Quantum Max Cut on a triangle-free graph with 12 vertices and 16 edges

On 12 qubits, hᵢⱼ = (1 − SWAPᵢⱼ)/2 projects on a singlet. Bound the top eigenvalue λ of Σ hᵢⱼ over the 16 edges 1–2, 1–8, 2–3, 2–6, 2–7, 2–11, 3–4, 4–5, 4–8, 5–6, 7–8, 8–9, 8–12, 9–10, 10–11, 11–12.

Bounds are rounded outwards (lower ones down, upper ones up). Percentages come from the printed bounds, and the share of λ that the matching achieves is rounded down.

Any state's score bounds λ from below. A maximum cut, {1,3,4,6,7,9,11,12} | {2,5,8,10}, misses 3–4, 11–12, and scores 14/2 as a product state. Singlets on the matching 1–8, 2–7, 3–4, 5–6, 9–10, 11–12 leave 1/4 on the other edges, and score 6 + 10/4 = 8.5.

From above, a star of d edges has Σh ≤ (d+1)/2, so the positive parts of 2⟨h⟩ − 1 form a fractional matching. Its dual, yᵢ + yⱼ ≥ 1 with y = 1 on {2,4,6,8,9,11} (0 elsewhere), gives λ ≤ (16 + 6)/2 = 11.

Squares of Hermitian operators are nonnegative, and expand by h² = h and {hᵢⱼ, hᵢₖ} = (hᵢⱼ + hᵢₖ − hⱼₖ)/2. Images are under the 4 symmetries generated by (2 8)(3 12)(4 11)(5 10)(6 9) and (1 7).
  (7 − 3(h₁,₂ + h₂,₃ + h₂,₇) − 2h₂,₆ − h₂,₁₁)² = 49 − 19.5(h₁,₂ + h₂,₃ + h₂,₇) − 14h₂,₆ − 7.5h₂,₁₁ − 4.5(h₁,₃ + h₁,₇ + h₃,₇) − 3(h₁,₆ + h₃,₆ + h₆,₇) − 1.5(h₁,₁₁ + h₃,₁₁ + h₇,₁₁) − h₆,₁₁, weight 13, 2 images
  (4 − 2h₄,₅ − 3h₅,₆)² = 16 − 9h₄,₅ − 12h₅,₆ − 3h₄,₆, weight 11, 2 images
  (5 − 2h₂,₆ − 4h₅,₆)² = 25 − 12h₂,₆ − 20h₅,₆ − 4h₂,₅, weight 6, 2 images
  (8 − 3(h₂,₁₁ + h₁₀,₁₁) − 6h₁₁,₁₂)² = 64 − 25.5(h₂,₁₁ + h₁₀,₁₁) − 42h₁₁,₁₂ − 4.5h₂,₁₀ − 9(h₂,₁₂ + h₁₀,₁₂), weight 6, 2 images
The weighted sum is ≥ 0, with constant 2×13×49 + 2×11×16 + 2×6×25 + 2×6×64 = 2694. Dropping non-edges, each coefficient of −h should reach 253:
  1–2, 1–8, 2–7, 7–8: 13×19.5 = 253.5
  2–3, 8–12: 13×19.5 = 253.5
  2–6, 8–9: 13×14 + 6×12 = 254
  2–11, 4–8: 13×7.5 + 6×25.5 = 250.5, short by 2.5 each
  3–4, 11–12: 6×42 = 252, short by 1 each
  4–5, 10–11: 11×9 + 6×25.5 = 252, short by 1 each
  5–6, 9–10: 11×12 + 6×20 = 252, short by 1 each
Since h ≤ 1, λ ≤ (2694 + 11)/253 < 10.6917.

Diagonalization certifies 9.52829 ≤ λ ≤ 9.52830. Measured from the lower end, the stars are 15% off and these squares 12%. At level k of a hierarchy, a semidefinite program finds the best sum of squares of degree-k polynomials in Paulis or swaps:
  Pauli level 1 (31 moments): λ ≤ 13.9853, 47% off
  swap level 1 (591 moments, 0.2 s): λ ≤ 9.7182, 2.0% off
  Pauli level 2 (591 moments, 0.6 s): λ ≤ 9.5906, 0.65% off
  swap level 1 plus products of two edges (1778 moments, 5 s): λ ≤ 9.52854, 0.0026% off

Uncertified ⟨h⟩ at swap level 1 (in brackets, the top eigenstate), for one edge of each symmetry class: 0.64 (0.70) on 1–2, 0.42 (0.24) on 2–3, 0.48 (0.45) on 2–6, 0.47 (0.38) on 2–11, 0.83 (0.93) on 3–4, 0.51 (0.45) on 4–5, 0.87 (0.90) on 5–6. The relaxation puts 4.032 on the 10 pairs within {2…6}, where a total spin ≥ 1/2 allows (5 − 1)(5 + 3)/8 = 4. That constraint with its symmetry images gives 9.7128, closing 3% of the gap.

Total spin 6 scores 0. For each lower total spin S, the top eigenvalue, and its bound from swap level 1 with ⟨hS²⟩ = S(S+1)⟨h⟩ imposed:
  S = 5, irrep [11,1], dimension 12 − 1 = 11: x/2 ≈ 3.276, where x⁴ − 12x³ + 45x² − 66x + 33 = 0; bound 3.277
  S = 4, irrep [10,2], dimension 66 − 12 = 54: 6.191; bound 6.240
  S = 3, irrep [9,3], dimension 220 − 66 = 154: 7.682; bound 7.956
  S = 2, irrep [8,4], dimension 495 − 220 = 275: 8.976; bound 9.182
  S = 1, irrep [7,5], dimension 792 − 495 = 297: 9.295; bound 9.652
  S = 0, irrep [6,6], dimension 924 − 792 = 132: 9.528; bound 9.592
Only S = 0 and 1 have bounds reaching λ.

By the printed squares alone, the matching achieves 8.5/10.6917 ≥ 79.5% of λ.